Bounds on the spread of a 10σ hole in ScCl

ScCl has a bond of 2.23 Å, with z pointing from Sc to Cl. Ĥ is the Coulomb Hamiltonian of 8 electrons (30 more are frozen) in 9 orbitals: 10σ² 4π⁴ 11σ² of Hartree–Fock (RHF) in def2-TZVP, and the 5 virtual combinations closest to the MINAO space. Its rounded integrals define a finite-basis problem, not the continuum one. Energies are in eV, with totals counted from E(RHF) = −1219.306 Eh. The Fock levels are 10σ −13.42 (91% on Cl), 4π −12.43 (95% on Cl), 11σ −6.66 (99% on Sc), 1δ 2.30 (100% on Sc), 5π 2.96 (95% on Sc) and 12σ 3.28 (86% on Sc). Percentages are uncertified weights of orbitals on atoms and, below, of vectors in excitations i → a of the RHF determinant (only the largest are listed).

ψ is the lowest of 1380 ¹A₁ states (in C₂v). An electron is suddenly removed from 10σ. Bound the probability F(t) that the ion is left less than t above ψ, from k Lanczos steps on the normalized hole state. Their diagonal and off-diagonal elements a_k and b_k are fixed by its first 2k energy moments (ψ comes from an untimed, verified diagonalization). Bounds are rounded outwards. Widths are taken from the printed bounds; other table entries, intermediate steps and diagnostics use unrounded values.

The 10σ spin orbital has occupation 0.9955, and its hole spreads over 1536 ²A₁ states with mean a₁ = 13.573, against Koopmans' 13.42. The variance, b₁² = 2.859², is 47% 10σ 4π → 5π, 27% 10σ² → 12σ and 17% 10σ 11σ → 12σ. By Cantelli, F(10) ≤ 2.859²/(2.859² + 3.573²) ≈ 0.391 and F(22) ≥ 8.427²/(2.859² + 8.427²) ≈ 0.896.

With a₂ = 24.416 and b₂ = 7.079, the orthonormal polynomials at t = 16 are p₁ = 2.427/2.859 = 0.8489 and p₂ = (−8.416×0.8489 − 2.859)/7.079 = −1.4131. So a line at 16 can hold at most 1/(1 + 0.8489² + 1.4131²) < 0.270. It does so when the Lanczos matrix is extended to 3×3 with the diagonal element 16 − 7.079×0.8489/(−1.4131) ≈ 20.3, which gives the rounded weights 0.7116 at 12.2, 0.2690 at 16 and 0.0194 at 30. By the Chebyshev–Markov–Stieltjes inequalities, its weight below t, without and with that line, encloses the true one: F(16) is in [0.711, 0.981]. No gap is needed.

The chain goes on with (a, b) = (30.2, 15.9), (39.0, 11.9), …, and 32 steps take 33 ms. The table bounds F(t), and its last row the most that any cell of a fine partition of the energy axis can hold:
t | k = 1 | k = 2 | k = 4 | k = 8 | k = 16 | k = 32
10 | [0, 0.391] | [0, 0.140] | [0, 0.057] | [0, 0.033] | [0, 0.016] | [0.004, 0.005]
12 | [0, 0.768] | [0, 0.619] | [0, 0.557] | [0, 0.539] | [0.001, 0.428] | [0.004, 0.098]
13 | [0, 0.962] | [0, 0.957] | [0.054, 0.921] | [0.118, 0.883] | [0.308, 0.814] | [0.605, 0.725]
14 | [0.021, 1] | [0.264, 0.974] | [0.418, 0.955] | [0.460, 0.942] | [0.603, 0.872] | [0.670, 0.800]
15 | [0.199, 1] | [0.558, 0.978] | [0.640, 0.967] | [0.666, 0.962] | [0.701, 0.943] | [0.728, 0.921]
16 | [0.418, 1] | [0.711, 0.981] | [0.752, 0.974] | [0.782, 0.969] | [0.799, 0.967] | [0.854, 0.956]
18 | [0.705, 1] | [0.836, 0.987] | [0.862, 0.980] | [0.895, 0.974] | [0.937, 0.969] | [0.950, 0.968]
22 | [0.896, 1] | [0.912, 0.999] | [0.937, 0.990] | [0.954, 0.980] | [0.962, 0.974] | [0.966, 0.969]
any one line | ≤ 1 | ≤ 0.96 | ≤ 0.89 | ≤ 0.81 | ≤ 0.75 | ≤ 0.68

Diagonalization (uncertified) finds the main lines 0.36 at 12.20 (37% 4π 11σ → 5π), 0.33 at 12.49 (34% 10σ 11σ → 12σ), 0.15 at 14.79 (61% 10σ 11σ → 12σ) and 0.065 at 16.45 (58% 10σ 11σ → 12σ). The widest interval left, at t = 15, is 0.21 eV from the line at 14.79. No line has half the weight, but 32 steps do not prove it.

For each hole, the same bounds on F at a window's two ends bound the weight in it:
hole | occupation | a₁ | b₁ | k | heaviest Ritz line | window | weight in it
10σ | 0.996 | 13.57 | 2.86 | 32 | 0.599 at 12.26 | 10 to 14 | [0.666, 0.796]
4π | 0.997 | 12.62 | 3.03 | 32 | 0.762 at 11.59 | 10 to 14 | [0.808, 0.868]
11σ | 0.968 | 6.66 | 1.92 | 32 | 0.909 at 6.15 | 4 to 8 | [0.909, 0.910]